Classical Heisenberg spins on the breathing square lattice, with J₁, J₂ and J₄

The infinite breathing square lattice has sites (0,0), (3,0), (0,3), (3,3), repeated with periods (7,0) and (0,7), with metric R² = x² + y². Each site has a classical unit vector S in three dimensions, and H = Σ J Sᵢ·Sⱼ, counting each pair once, with couplings labelled by symmetry class.

class | R² | example | pairs per site
1 | 9 | (0,0) to (3,0) | 1
2 | 16 | (−4,0) to (0,0) | 1
4 | 25 | (−4,0) to (0,3) | 1

Bound the ground-state energy per site, E₀, for (J₁, J₂, J₄) = (−5, −1, 3), (12, −9, −5), (6, 5, 2) and (12, 8, 5).

Upper bounds given as decimals are rounded up. Gaps come from the printed bounds.

The Luttinger–Tisza method relaxes |S| = 1 on every site to ⟨|S|²⟩ = 1 on average. The energy is then a quadratic form in Fourier modes, so E₀ ≥ min λ(k), where λ is the lowest eigenvalue of Λ = ½ Σ J e^(ik·r), summed over the separations r from one sublattice to another. Here k·r = ux + vy, and the sublattices are those of (0,0), (0,3), (3,0) and (3,3). The nonzero upper entries are
Λ₁₂ = Λ₃₄ = (1/2)J₁ e^(3iv) + (1/2)J₂ e^(−4iv)
Λ₁₃ = Λ₂₄ = (1/2)J₁ e^(3iu) + (1/2)J₂ e^(−4iu)
Λ₁₄ = (1/2)J₄(e^(i(3u−4v)) + e^(i(−4u+3v)))
Λ₂₃ = (1/2)J₄(e^(i(3u+4v)) + e^(i(−4u−3v)))

Symmetric points of the zone, with some exact eigenvalues, are:
k₁ = (0°, 0°): −J₄ (×2), J₄ − J₁ − J₂, J₁ + J₂ + J₄
k₂ = (25.7°, 0°): −J₂, −J₁, J₁, J₂
k₃ = (25.7°, 25.7°): J₁ − J₂ − J₄, J₂ − J₁ − J₄, J₄ (×2)

For (−5, −1, 3), in terms of each class's mean C = ⟨Sᵢ·Sⱼ⟩, the energy per site is E = −5C₁ − C₂ + 3C₄ ≥ −9. A squared sum of the spins a, b, c, … of a cluster is never negative, and averaging it over the cluster's symmetry images constrains these means. Brackets give the classes of its pairs.
On the right triangle a (−4,0), b (0,0), c (0,3) [bc in class 1; ab in 2; ac in 4], ⟨|a − b + 2c|²⟩ = 6 − 4C₁ − 2C₂ + 4C₄, so L₁ = 3 − 2C₁ − C₂ + 2C₄ ≥ 0. So E + 7 = L₁ + 3(1 − C₁) + (1 + C₄) ≥ 0.
In floating point, λ = −3, −5, −7 at the symmetric points. The least found is −7, at k₃.
Coplanar spins at azimuth k·r + φ on the site at r (one φ for each sublattice), with k = (25.7°, 25.7°), φ = (0°, −77.1°, −77.1°, −154.3°), all at polar angle 90° (as whenever none is given), have C = (0.999999, −0.999999, −0.999999) and E ≤ −6.9999. So −7 ≤ E₀ ≤ −6.9999. Relative to the size of the upper bound, the gaps were 29% (bonds) and 0.0014% (squares, at the level of rounding). The lower bound used only ⟨|S|²⟩ = 1, so it holds for every mode. The uniform mode has eigenvalue −3, so at magnetization M, E ≥ −7 + 4M², and a field h ≥ 8, which adds −hM, saturates the spins.

For (12, −9, −5), E = 12C₁ − 9C₂ − 5C₄ ≥ −26.
On the sites of L₁, ⟨|2b + c − a|²⟩ = 6 + 4C₁ − 4C₂ − 2C₄, so L₂ = 3 + 2C₁ − 2C₂ − C₄ ≥ 0.
On the sites of L₁, ⟨|3b + 2c − a|²⟩ = 14 + 12C₁ − 6C₂ − 4C₄, so L₃ = 7 + 6C₁ − 3C₂ − 2C₄ ≥ 0. So E + 16 = 3L₂ + L₃ ≥ 0.
Here λ = −8, −12, −16 at the symmetric points. The least found is −16, at k₃.
Coplanar spins with k = (25.7°, 25.7°), φ = (0°, 102.9°, 102.9°, −154.3°) have C = (−0.999999, 0.999999, −0.999999) and E ≤ −15.9999. So −16 ≤ E₀ ≤ −15.9999. The gaps were 63% (bonds) and 0.00063% (squares, at the level of rounding).

For (6, 5, 2), E = 6C₁ + 5C₂ + 2C₄ ≥ −13.
On the sites of L₁, ⟨|a + 2b + c|²⟩ = 6 + 4C₁ + 4C₂ + 2C₄, so L₄ = 3 + 2C₁ + 2C₂ + C₄ ≥ 0. So E + 9 = 2L₄ + 2(1 + C₁) + (1 + C₂) ≥ 0.
Here λ = −9, −6, −3 at the symmetric points. The least found is −9, at k₁.
Collinear spins with k = (0°, 0°), φ = (0°, 180°, 180°, 0°) have C = (−1, −1, 1) and E = −9. So E₀ = −9. The gaps were 44% (bonds) and 0 (squares).

For (12, 8, 5), E = 12C₁ + 8C₂ + 5C₄ ≥ −25.
On the rectangle a (−4,0), b (0,0), c (−4,3), d (0,3) [ac, bd in 1; ab, cd in 2; ad, bc in 4], ⟨|a + b + c + d|²⟩ = 4 + 4C₁ + 4C₂ + 4C₄, so L₅ = 1 + C₁ + C₂ + C₄ ≥ 0. So E + 15 = 5L₅ + 7(1 + C₁) + 3(1 + C₂) ≥ 0.
Here λ = −15, −12, −9 at the symmetric points. The least found is −15, at k₁.
Collinear spins with k = (0°, 0°), φ = (0°, 180°, 180°, 0°) have C = (−1, −1, 1) and E = −15. So E₀ = −15. The gaps were 67% (bonds) and 0 (squares).